Gap of a valence-bond solid of spins 3/2 and 2

An infinite chain repeats the sites A, B, C, D, E, F, of spins 3/2, 3/2, 3/2, 3/2, 2, 2. H = Σhᵢ has P(3) on AB, P(2) + 3P(3) on BC, P(3) on CD, P(5/2) + 3P(7/2) on DE, P(3) + 3P(4) on EF and P(5/2) + 3P(7/2) on FA, where P(J) projects two neighbours on total spin J. Bound the bulk gap Δ.

All bounds are rounded outwards (lower ones down, upper ones up). The percentage width comes from the printed bounds, as does the percentage after “at least”, which is rounded down.

The ground state Ω has n = 1, 2, 1, 2, 2, 2 spin-½ singlets on AB, BC, CD, DE, EF, FA, which caps J at 2, 1, 2, 3/2, 2, 3/2, and is unique by the AKLT argument. With x = Sᵢ·Sᵢ₊₁:
AB, CD: J = 0, 1, 2, 3 has x = −15/4, −11/4, −3/4, 9/4, so h = (4x + 15)(4x + 11)(4x + 3)/5760
BC: J = 0, 1, 2, 3 has x = −15/4, −11/4, −3/4, 9/4, so h = −(4x + 15)(4x + 11)(4x − 27)/2880
DE, FA: J = 1/2, 3/2, 5/2, 7/2 has x = −9/2, −3, −1/2, 3, so h = −(2x + 9)(x + 3)(x − 10)/210
EF: J = 0, 1, 2, 3, 4 has x = −6, −5, −3, 0, 4, so h = −(x + 6)(x + 5)(x + 3)(x − 7)/630

Upper bounds. The single mode ΣuᵢSᵢᶻΩ is orthogonal to Ω. Sᵢᶻ raises a bond's total spin J by at most 1, so the bond costs K|uᵢ − uᵢ₊₁|², with K the product of the top J's probability, the mean squared matrix element and the first penalty. Correlations are ⟨SᵢᶻSⱼᶻ⟩ = (Sᵢ+1)(Sⱼ+1)/3 times −n/(n+2) for each bond between.
bond | J: probability | squared element | K | −n/(n+2)
AB | 0: 1/6, 1: 5/12, 2: 5/12 | 2 → 3: 7/20 | 7/48 | −1/3
BC | 0: 3/8, 1: 5/8 | 1 → 2: 2/3 | 5/12 | −1/2
CD | 0: 1/6, 1: 5/12, 2: 5/12 | 2 → 3: 7/20 | 7/48 | −1/3
DE | 1/2: 1/2, 3/2: 1/2 | 3/2 → 5/2: 7/10 | 7/20 | −1/2
EF | 0: 1/5, 1: 9/20, 2: 7/20 | 2 → 3: 4/5 | 7/25 | −1/2
FA | 1/2: 1/2, 3/2: 1/2 | 3/2 → 5/2: 7/10 | 7/20 | −1/2
For uᵢ = (−1)ⁱ a cell has energy 1013/150 and squared norm 13594/429, so Δ ≤ 0.214. Multiplying uᵢ by 3, 2, 2, 3, 4, 4 on A, B, C, D, E, F changes these to 39707/600 and 272773/858, so Δ ≤ 0.209. Optimizing a plane wave that alters Ω's matrix-product tensors on 1, 2, 3 sites (26, 109, 397 parameters, 0.3 s) gives Δ ≤ 0.203, 0.1738, 0.1724 at a phase per cell of 0. On 2 sites, waves with Sᶻ = 0, 1, 2 give 0.1738, 0.1738, 0.487.

On three sites the penalized spins of the two bonds overlap by 6j symbols. The lowest sectors of h₁ + h₂ with several states in which both bonds can be penalized:
sites | total spin | bond spins | overlaps | least nonzero level
ABC | 3/2 | 3 × 2,3 | [[√35/20,1/20]] | 200E³ − 1000E² + 1381E − 546 = 0, E = 0.7026
ABC | 5/2 | 3 × 2,3 | [[√10/5,1/5]] | 25E³ − 125E² + 162E − 42 = 0, E = 0.3445
ABC | 7/2 | 3 × 2,3 | [[√3/2,1/2]] | 2E² − 10E + 11 = 0, E = (5 − √3)/2
CDE | 1 | 3 × 5/2 | [[√2/10]] | 50E² − 100E + 49 = 0, E = (10 − √2)/10
CDE | 2 | 3 × 5/2,7/2 | [[3√21/35,√7/35]] | 175E³ − 875E² + 1195E − 441 = 0, E = 0.6036
CDE | 3 | 3 × 5/2,7/2 | [[9√7/35,√70/35]] | 175E³ − 875E² + 1114E − 252 = 0, E = 0.2873
DEF | 3/2 | 5/2,7/2 × 3 | [[3√21/35], [√7/35]] | 175E³ − 875E² + 1195E − 441 = 0, E = 0.6036
DEF | 5/2 | 5/2,7/2 × 3,4 | [[13√14/70,3√30/70], [3√42/70,√10/70]] | 6125E⁴ − 49000E³ + 129250E² − 119310E + 21168 = 0, E = 0.2298
DEF | 7/2 | 5/2,7/2 × 3,4 | [[2√105/35,4/7], [√70/14,√6/14]] | 245E³ − 1960E² + 4736E − 3231 = 0, E = 1.153
BCD has the same least levels as ABC.
FAB has the same least levels as CDE.
EFA has the same least levels as DEF.
Over all sectors, listed or not, the nonzero levels are at least 0.3445 on ABC and BCD; 0.2873 on CDE and FAB; 0.2297 on DEF and EFA. As H² ≥ Σ(hᵢ + hᵢ₊₁)² − Σhᵢ², and h² is at most its largest weight times h, H² ≥ γH holds with γ, set by EF, equal to 0.2297 + 0.2297 − 3, which is not positive.

Lower bounds. Let εₘ be the least nonzero level of m consecutive terms with open ends. Terms more than 1 apart commute, so their products are ≥ 0, and ‖h‖ ≤ 3. Squaring the block and adding its translates, as Knabe did, then gives Δ ≥ (mεₘ − 3)/(m − 1), which no length below makes positive. More flexibly, a semidefinite program makes Σᵢⱼhᵢhⱼ/(m − |i − j|) − γΣhᵢ/m + Y⊗1 − 1⊗Y ≥ 0 on the block, where Y acts on the excited states of m − 1 terms, within each total spin. Over all translates Y cancels and only distant products are missing, so H² ≥ γH and Δ ≥ γ.
m | largest matrix | εₘ ≥ | its total spin and sites | unknowns in Y | γ | seconds
2 | 4 | 0.2297 | 5/2, DEF | 10 | fails (≈ −0.49) | 0.05
3 | 13 | 0.2073 | 1, DEFA | 126 | 0.0808 | 0.2
4 | 46 | 0.1892 | 5/2, CDEFA | 1576 | 0.1659 | 2
5 | 160 | 0.1904 | 3, CDEFAB | – | not run | 0.4

What mattered at m = 4. Each version of that inequality is limited by a worst block state (uncertified), whose products at distance 0, 1, … add up to about the best γ, in units of its energy. With Y = 0 it has 16, 34, 34, 16% of its energy on successive terms (averaged over degenerate states), whereas Y forces equal shares, on average over where the block starts.
version | % of its energy in the leading parts of h | products by distance | γ
Y = 0 | EF(3): 41, DE(5/2): 23, FA(5/2): 23, AB(3): 6, the rest: 7 | 1.037, −1.220, 0.151, 0.001 | none
no products beyond distance 1 | EF(3): 28, DE(5/2): 20, FA(5/2): 20, AB(3): 11, the rest: 21 | 1.053, −1.143 | none
full | EF(3): 29, DE(5/2): 20, FA(5/2): 20, AB(3): 11, the rest: 20 | 1.028, −0.988, 0.124, 0.003 | 0.1659

So 0.1659 ≤ Δ ≤ 0.1724, a width of 3.8% of the upper bound. The bound from the best explicit u above is too high by at least 21%.